Sharing the kinetic energy among the terms of a Coulomb, logarithmic and linear potential for charmonium

In the continuum in three dimensions, H = −0.625∇² + V(r), in GeV and GeV⁻¹, for two quarks of mass 1.6, with V(r) = −0.25/r + 0.2 ln r + 0.1r. Bound the lowest level E for ℓ = 0, ℓ = 1 and ℓ = 3 by splitting H into three one-term problems. Errors, in brackets, are relative to the kinetic energy.

Bounds are rounded outwards (lower ones down, upper ones up), and the scaled levels ε are rounded down. Errors come from the printed numbers.

Give each term a share x of T = −0.625∇². The lowest level of a sum is at least the sum of the lowest levels, which by scaling are 0.1ε/x for −0.25/r, 0.2[ε − ½ ln(0.32/x)] for 0.2 ln r and 0.625·0.16^(2/3) x^(1/3) ε for 0.1r. Each ε is the level for coefficients of unit size. It depends on λ, where the centrifugal term is (λ² − ¼)/r². For −1/r, ε = −1/(1 + 2λ)². Validated node counts bound ε from below in the other cases. The best shares make ⟨T⟩ equal in the pieces' own ground states. Next, λ²/r² can have its own shares y, so that a piece's kinetic part is proportional to x(−d²/dr² − 1/(4r²)) + yλ²/r², and its own λ is λ√(y/x). The best y make the pieces agree on ⟨1/r²⟩ too. Moments are uncertified, as is a piece's slack, which is its energy in the true state minus its lowest level. Errors are measured from the middle of the true level's interval.

For ℓ = 0, λ = 0.5, and the true level has 0.4440381 < E < 0.4440382, ⟨T⟩ ≈ 0.285 and ⟨1/r²⟩ ≈ 0.755. With ε = −0.25, 1.04433 and 2.3381, equal shares give −0.07500 + 0.21295 + 0.29862, or E ≥ 0.4365 (2.6%), and ⟨T⟩ ≈ 0.225, 0.300 and 0.299. Shares 0.296, 0.349 and 0.355 give −0.08446 + 0.21754 + 0.30495, or E ≥ 0.4380 (2.1%), with ⟨T⟩ ≈ 0.285, 0.287 and 0.286, and ⟨1/r²⟩ ≈ 0.913, 0.745 and 0.661. With both kinds of share:
term | x | y | own λ | ε | level | ⟨1/r²⟩ | share of slack
−0.25/r | 0.21 | 0.406 | 0.69522 | −0.175002 | −0.08333 | 0.764 | 59%
0.2 ln r | 0.36 | 0.332 | 0.48016 | 1.02807 | 0.21739 | 0.765 | 3%
0.1r | 0.43 | 0.262 | 0.39029 | 2.21308 | 0.30769 | 0.765 | 38%
This sums to E ≥ 0.4417 (0.82%), so y removes 61% of the error. The radial function exp(−½(r/b)²) has ⟨H⟩ ≈ 0.9375/b² − 0.282095/b + 0.003649 + 0.2 ln b + 0.112838b. At b = 1.83 that is 0.2799 − 0.1542 + 0.1245 + 0.2065, so E ≤ 0.457 (4.5%). The radial function exp(−½(r/b)^1.4) has ⟨H⟩ ≈ 0.447582/b² − 0.207207/b + 0.0730028 + 0.2 ln b + 0.1646476b. At b = 1.25 that is 0.2864525 − 0.1657656 + 0.1176315 + 0.2058095, so E ≤ 0.444128 (0.032%).

For ℓ = 1, λ = 1.5, and the true level has 0.7904930 < E < 0.7904931, ⟨T⟩ ≈ 0.312 and ⟨1/r²⟩ ≈ 0.146. With ε = −0.0625, 1.64114 and 3.36125, equal shares give −0.0188 + 0.3323 + 0.4293, or E ≥ 0.742 (16%), and ⟨T⟩ ≈ 0.0563, 0.300 and 0.429. Shares 0.142, 0.321 and 0.537 give −0.04401 + 0.32854 + 0.50325, or E ≥ 0.7877 (0.90%), with ⟨T⟩ ≈ 0.310, 0.312 and 0.312, and ⟨1/r²⟩ ≈ 0.165, 0.150 and 0.140. With both kinds of share:
term | x | y | own λ | ε | level | ⟨1/r²⟩
−0.25/r | 0.073 | 0.173 | 2.3092 | −0.0316803 | −0.043398 | 0.147
0.2 ln r | 0.29 | 0.336 | 1.6146 | 1.69147 | 0.328450 | 0.146
0.1r | 0.637 | 0.491 | 1.3169 | 3.18646 | 0.505027 | 0.146
This sums to E ≥ 0.79007 (0.14%), so y removes 85% of the error. The radial function r exp(−½(r/b)^1.6) has ⟨H⟩ ≈ 0.9131695/b² − 0.1476157/b + 0.121373 + 0.2 ln b + 0.19645907b. At b = 1.71 that is 0.3122908 − 0.0863250 + 0.2286717 + 0.3359450, so E ≤ 0.790583 (0.029%).

For ℓ = 3, λ = 3.5, and the true level has 1.2294778 < E < 1.2294779, ⟨T⟩ ≈ 0.398 and ⟨1/r²⟩ ≈ 0.0422. With ε = −0.015625, 2.28414 and 5.05092, equal shares give −0.0047 + 0.4609 + 0.6451, or E ≥ 1.101 (32%), and ⟨T⟩ ≈ 0.0141, 0.300 and 0.645. Shares 0.0626, 0.251 and 0.6864 give −0.02496 + 0.43254 + 0.82071, or E ≥ 1.2282 (0.32%), with ⟨T⟩ ≈ 0.399, 0.398 and 0.399, and ⟨1/r²⟩ ≈ 0.0456, 0.0432 and 0.0417. With both kinds of share:
term | x | y | own λ | ε | level | ⟨1/r²⟩
−0.25/r | 0.027 | 0.0699 | 5.6315 | −0.00664976 | −0.0246287 | 0.0423
0.2 ln r | 0.2 | 0.263 | 4.0136 | 2.39915 | 0.4328296 | 0.0422
0.1r | 0.773 | 0.6671 | 3.2514 | 4.85764 | 0.8211929 | 0.0423
This sums to E ≥ 1.229393 (0.021%), so y removes 93% of the error. The radial function r³ exp(−½(r/b)^1.6) has ⟨H⟩ ≈ 1.4372339/b² − 0.0935756/b + 0.2044633 + 0.2 ln b + 0.2883079b. At b = 1.9 that is 0.3981257 − 0.0492503 + 0.3328341 + 0.5477850, so E ≤ 1.229495 (0.0043%).